Stability against breakup of a biexciton with hole masses 5 and 1 and electron mass 1.5 in a plane

Four point charges move in a continuous plane, with H = Σ pᵢ²/2mᵢ + Σᵢ<ⱼ qᵢqⱼ/rᵢⱼ and ħ = 1. Particles 1 to 4 have charges +1, −1, −1, +1 and masses 5, 1.5, 1.5, 1. E is the bottom of the spectrum, at zero total momentum, with identical particles symmetric in space. Labels such as 12 name groups of particles. Is there a bound state, and by how much?

All bounds are rounded outwards (lower ones down, upper ones up), with T and the required −V rounded up. Percentages come from the printed numbers and, except the first trial function's, are rounded down.

By the HVZ theorem the continuum starts at the lowest breakup into two fragments. A trial energy proves binding only against lower bounds on those. A fragment with no attraction counts as 0, and a pair with attraction −g/r and ν = 1/mᵢ + 1/mⱼ has −2g²/ν. Triples are bounded below by a verified local energy (Barta) or by their pairs. Upper bounds come from Gaussians or from their own breakups. Rounded outwards:
12, 13: g = 1, ν = 13/15, energy [−2.3077, −2.3076]
24, 34: g = 1, ν = 5/3, energy −1.2
123: [−2.5903, −2.5702], at least 11% below its pair 12
124, 134: [−2.3173, −2.3101], at least 0.10% below its pair 12
234: [−1.3664, −1.3562], at least 13% below its pair 24

The breakups, up to symmetry, are:
fragments | their charges | energy
12 + 34 | 0, 0 | [−3.5077, −3.5076]
123 + 4 | −1, +1 | [−2.5903, −2.5702]
124 + 3 | +1, −1 | [−2.3173, −2.3101]
234 + 1 | −1, +1 | [−1.3664, −1.3562]
14 + 23 | +2, −2 | 0
The lowest is 12 + 34.

A first trial function is exp(−Σ aᵢⱼrᵢⱼ²), with a₁₂ = a₁₃ = 0.93, a₂₄ = a₃₄ = 0.23 and the rest zero. Its kinetic energy is Σaν ≈ (2 × 0.93 × 13/15 + 2 × 0.23 × 5/3) ≈ 2.38. Each ⟨1/r⟩ is √(2π/Ω), where Ω is the pair's resistance in a network of conductances aᵢⱼ: Ω₁₂ = Ω₁₃ = 0.9687, Ω₁₄ = 2.712, Ω₂₃ = 1.724, Ω₂₄ = Ω₃₄ = 2.605. The potential energy is −2 × 2.547 + 1.522 + 1.909 − 2 × 1.553 ≈ −4.77. The total, about −2.39, is 32% short of −3.5077.

Sums of such Gaussians, symmetrized and with every aᵢⱼ locally optimized as a random search adds terms, under a growing cap on their widths, give in ball arithmetic the upper bounds U. Margins are relative, and rounded down.
Gaussians | U | margin below −3.5077 | seconds
1 | −2.88 | −17.9% | 0.02
3 | −3.50 | −0.220% | 0.05
8 | −3.75 | 6.90% | 0.2
20 | −3.8367 | 9.37% | 0.6
60 | −3.8538 | 9.86% | 2.1
200 | −3.8553 | 9.90% | 9.9

U first passes −3.5077 with eight Gaussians. The system is bound, by at least 0.347. A separate splitting of H into triples gives E ≥ −4.478, so the binding energy is at most 0.971.

In the last trial state (⟨1/r⟩ is rounded so as to raise the energy, and ⟨r⟩ is uncertified):
pairs | qᵢqⱼ | ⟨1/r⟩ | ⟨r⟩ | ⟨r⟩ of the pair alone
12, 13 | −1 | 3.3665 | 0.674 | 0.433
14 | +1 | 1.4296 | 1.09 | –
23 | +1 | 1.5630 | 1.01 | –
24, 34 | −1 | 1.9850 | 0.977 | 0.833
Its potential energy is thus V ≤ −7.7104, and its kinetic energy is found to be T ≤ 3.0171/m₁ + 1.8366/m₂ + 1.8366/m₃ + 0.80316/m₄. For other masses the same state, best dilated, gives E ≤ −V²/(4T). That proves binding if it's below each breakup whose fragments don't have opposite charges, since a 1/r tail binds any that do. For example:
change | T | E ≤ | those breakups ≥ | verdict
m₁ × 0.8 | 4.0063 | −3.709 | −3.382 (12 + 34) | bound
m₁ × 1.25 | 3.7347 | −3.979 | −3.620 (12 + 34) | bound
m₂ × 0.8 | 4.1615 | −3.571 | −3.399 (13 + 24) | bound
m₂ × 1.25 | 3.6105 | −4.116 | −3.928 (12 + 34) | bound
m₄ × 0.8 | 4.0562 | −3.664 | −3.352 (12 + 34) | bound
m₄ × 1.25 | 3.6948 | −4.022 | −3.672 (12 + 34) | bound
m₂ and m₃ × 0.8 | 4.4676 | −3.326 | −3.027 (12 + 34) | bound
m₂ and m₃ × 1.25 | 3.3657 | −4.415 | −4.032 (12 + 34) | bound
At the original masses it's enough that −V ≥ 7.3549 > √(4 × 3.8554 × 3.5077). The repulsions add up to at most 2.993 and can only raise thresholds, so they could all be 11% stronger.